A ring of 24 squares around 2/5 of a flux quantum

· A B C · ·
D E F G · ·
H ○ I J K L
M N O P Q ·
R S T U V ·
W · X · · ·

A flux f = 2/5 threads the hole ○, and the lettered unit squares are field-free, with Neumann walls. Bound the lowest eigenvalue λ₁ of the continuum magnetic Laplacian.

Bounds, including those on the difference between two levels, are rounded outwards (lower ones down, upper ones up). Gaps and that difference come from the printed bounds.

For an upper bound, let ψ have constant modulus, and let its phase change only across the strips from the hole to the outside: H of length 1; AE and NS of length 2; IJKL of length 4. They add like resistors, to Σ1/length = 9/4, so λ₁ ≤ (4π/5)²/(24×9/4) ≤ 0.117.

From below, split ψ into its means on the squares and a remainder, which costs at least π². That gives 1/λ₁ ≤ 1/a + 1/π², where a is the lowest level of the squares' graph Laplacian, with the phase 4π/5 on MN and RS. Less 0.0337, that matrix has these Gaussian pivots:

square | neighbours | diagonal | pivot
A | B E | 1.9663 | 1.966
B | A C F | 2.9663 | 2.458
C | B G | 1.9663 | 1.559
D | E H | 1.9663 | 1.966
E | A D F | 2.9663 | 1.816
F | B E G I | 3.9663 | 2.578
G | C F J | 2.9663 | 1.605
H | D M | 1.9663 | 1.236
I | F J O | 2.9663 | 2.371
J | G I K P | 3.9663 | 2.559
K | J L Q | 2.9663 | 2.575
L | K | 0.9663 | 0.578
M | H N R | 2.9663 | 2.124
N | M O S | 2.9663 | 2.495
O | I N P T | 3.9663 | 3.015
P | J O Q U | 3.9663 | 2.935
Q | K P V | 2.9663 | 1.719
R | M S W | 2.9663 | 2.398
S | N R T | 2.9663 | 1.900
T | O S U X | 3.9663 | 2.809
U | P T V | 2.9663 | 1.951
V | Q U | 1.9663 | 0.461
W | R | 0.9663 | 0.318
X | T | 0.9663 | 0.00071

All 24 are positive, so a > 0.0337 and λ₁ ≥ 0.0335. On Crouzeix–Raviart triangles of diameter h:

h | edges | Liu's bound | linear Ritz | gap/Ritz | time
1 | 159 | 0.0375 | 0.0481 | 22% | 20 ms
1/2 | 606 | 0.0401 | 0.0445 | 9.9% | 30 ms
1/4 | 2364 | 0.0413 | 0.0431 | 4.2% | 60 ms
1/8 | 9336 | 0.04182 | 0.04250 | 1.6% | 0.2 s

Given Liu's bound on a higher level, Lehmann–Goerisch with quartic elements encloses two.

f | graph bound | given | λ₁ | λ₂ | strips' bound
1/12 | 0.00184 | λ₃ ≥ 0.328 | 0.002320 to 0.002321 | 0.2693 to 0.2694 | π²/1944 ≤ 0.00508
1/6 | 0.00725 | λ₃ ≥ 0.352 | 0.009081 to 0.009083 | 0.2403 to 0.2404 | π²/486 ≤ 0.0204
1/4 | 0.0155 | λ₃ ≥ 0.373 | 0.01959 to 0.01960 | 0.2113 to 0.2114 | π²/216 ≤ 0.0457
1/3 | 0.0258 | λ₃ ≥ 0.39 | 0.03236 to 0.03237 | 0.1849 to 0.1850 | 2π²/243 ≤ 0.0813
2/5 | 0.0335 | λ₃ ≥ 0.399 | 0.04214 to 0.04216 | 0.1680 to 0.1681 | 8π²/675 ≤ 0.117
5/12 | 0.0351 | λ₃ ≥ 0.401 | 0.04419 to 0.04421 | 0.1647 to 0.1648 | 25π²/1944 ≤ 0.127
1/2 | 0.0393 | λ₃ ≥ 0.404 | 0.04944 to 0.04945 | 0.1567 to 0.1568 | π²/54 ≤ 0.183

At f = 1/2 they avoid crossing by 0.107 to 0.108, and the lower quartic state has these probabilities, in percent and uncertified:

  · 2.3 3.3 4.1   ·   ·
0.3 1.7 3.5 4.5   ·   ·
0.3   ○ 4.4 5.4 6.4 7.0
1.9 3.4 4.8 5.8 6.5   ·
3.2 4.0 5.2 6.1 6.6   ·
3.7   · 5.6   ·   ·   ·